Valence bonds for a Heisenberg magnet on a graph of five sites and six bonds

Site i has spin sᵢ and spin vector Sᵢ (ħ = 1). Enclose the lowest level E₀ of total spin 1/2, for
  (a) H = 3S₁·S₂ + 3S₁·S₃ + 3S₂·S₃ + 5S₂·S₄ + 5S₃·S₄ + 4S₄·S₅, with all spins 1/2
  (b) H = S₁·S₂ + S₁·S₃ + S₂·S₃ + 3S₂·S₄ + 3S₃·S₄ + 2S₄·S₅, with all spins 1/2
  (c) H = S₁·S₂ + S₁·S₃ + S₂·S₃ + 2S₂·S₄ + 2S₃·S₄ + S₄·S₅, with all spins 1/2

Bounds, including those on percentages, are rounded outwards (lower ones down, upper ones up). Percentages come from the rounded numbers as printed.

(a) Let (i j) be the singlet ↑ᵢ↓ⱼ − ↓ᵢ↑ⱼ, and let the unpaired spin point up. A basis is a = (1 2)(3 4), b = (2 3)(4 5), c = (1 2)(4 5), d = (1 4)(2 3), e = (2 5)(3 4). The operator Tᵢⱼ = ½ − 2Sᵢ·Sⱼ is 1 minus the swap, and crossed bonds reduce by (1 3)(2 4) = (1 2)(3 4) + (1 4)(2 3) and (1 3)↑₂ = (1 2)↑₃ + (2 3)↑₁. It turns a, b, c, d, e into
  T₁₂: 2a, −c, 2c, −a, −a
  T₁₃: a + d, b + c, b + c, a + d, −a − b − c − d
  T₂₃: −d, 2b, −b, 2d, −b
  T₂₄: a + d, b + e, −a − b − d − e, a + d, b + e
  T₃₄: 2a, −e, −a, −a, 2e
  T₄₅: −c, 2b, 2c, −b, −b
Here H = 23/4 + K/2 with K = −3T₁₂ − 3T₁₃ − 3T₂₃ − 5T₂₄ − 5T₃₄ − 4T₄₅, and
  Ka = −24a + 4c − 5d
  Kb = −22b
  Kc = 10a + 5b − 17c + 5d + 5e
  Kd = 4b − 14d
  Ke = 6a + 5b + 3c + 3d − 15e

The characteristic polynomial is x⁵ + 92x⁴ + 3292x³ + 57136x² + 479584x + 1552320 = (x + 14)(x + 22)(x³ + 56x² + 968x + 5040). At x = −27.33 − u, x³ + 56x² + 968x + 5040 is −(u³ + 25.99u² + 147.8267u + 0.988…), which has no zero for u ≥ 0, and at x = −27.32 it has the other sign, about 0.49. The factor x + 22 vanishes at −22 and x + 14 vanishes at −14. So the lowest root lies between −27.33 and −27.32. Hence −7.915 ≤ E₀ ≤ −7.91. The best single pairing, (1 2)(3 4), has −6, so resonance supplies between 24% and 25% of E₀.

(b) Here H = 11/4 + K/2 with K = −T₁₂ − T₁₃ − T₂₃ − 3T₂₄ − 3T₃₄ − 2T₄₅, and
  Ka = −12a + 2c − 3d
  Kb = −10b
  Kc = 6a + 3b − 7c + 3d + 3e
  Kd = 2b − 6d
  Ke = 2a + b + c + d − 9e

The characteristic polynomial is x⁵ + 44x⁴ + 748x³ + 6120x² + 24000x + 36000 = (x + 6)(x + 10)²(x² + 18x + 60). The lowest root is −9 − √21 ≈ −13.5826. Hence E₀ = −7/4 − √21/2 ≈ −4.0413. The best single pairing, (1 2)(3 4), has −3, so resonance supplies about 26% of E₀.

(c) Here H = 2 + K/2 with K = −T₁₂ − T₁₃ − T₂₃ − 2T₂₄ − 2T₃₄ − T₄₅, and
  Ka = −9a + c − 2d
  Kb = −7b
  Kc = 4a + 2b − 5c + 2d + 2e
  Kd = b − 5d
  Ke = 2a + b + c + d − 6e

The characteristic polynomial is x⁵ + 32x⁴ + 398x³ + 2400x² + 6993x + 7840 = (x + 5)(x + 7)²(x² + 13x + 32). The lowest root is −13/2 − √41/2 ≈ −9.7016. Hence E₀ = −5/4 − √41/4 ≈ −2.8508. The best single pairing, (1 2)(3 4), has −9/4, so resonance supplies about 21% of E₀.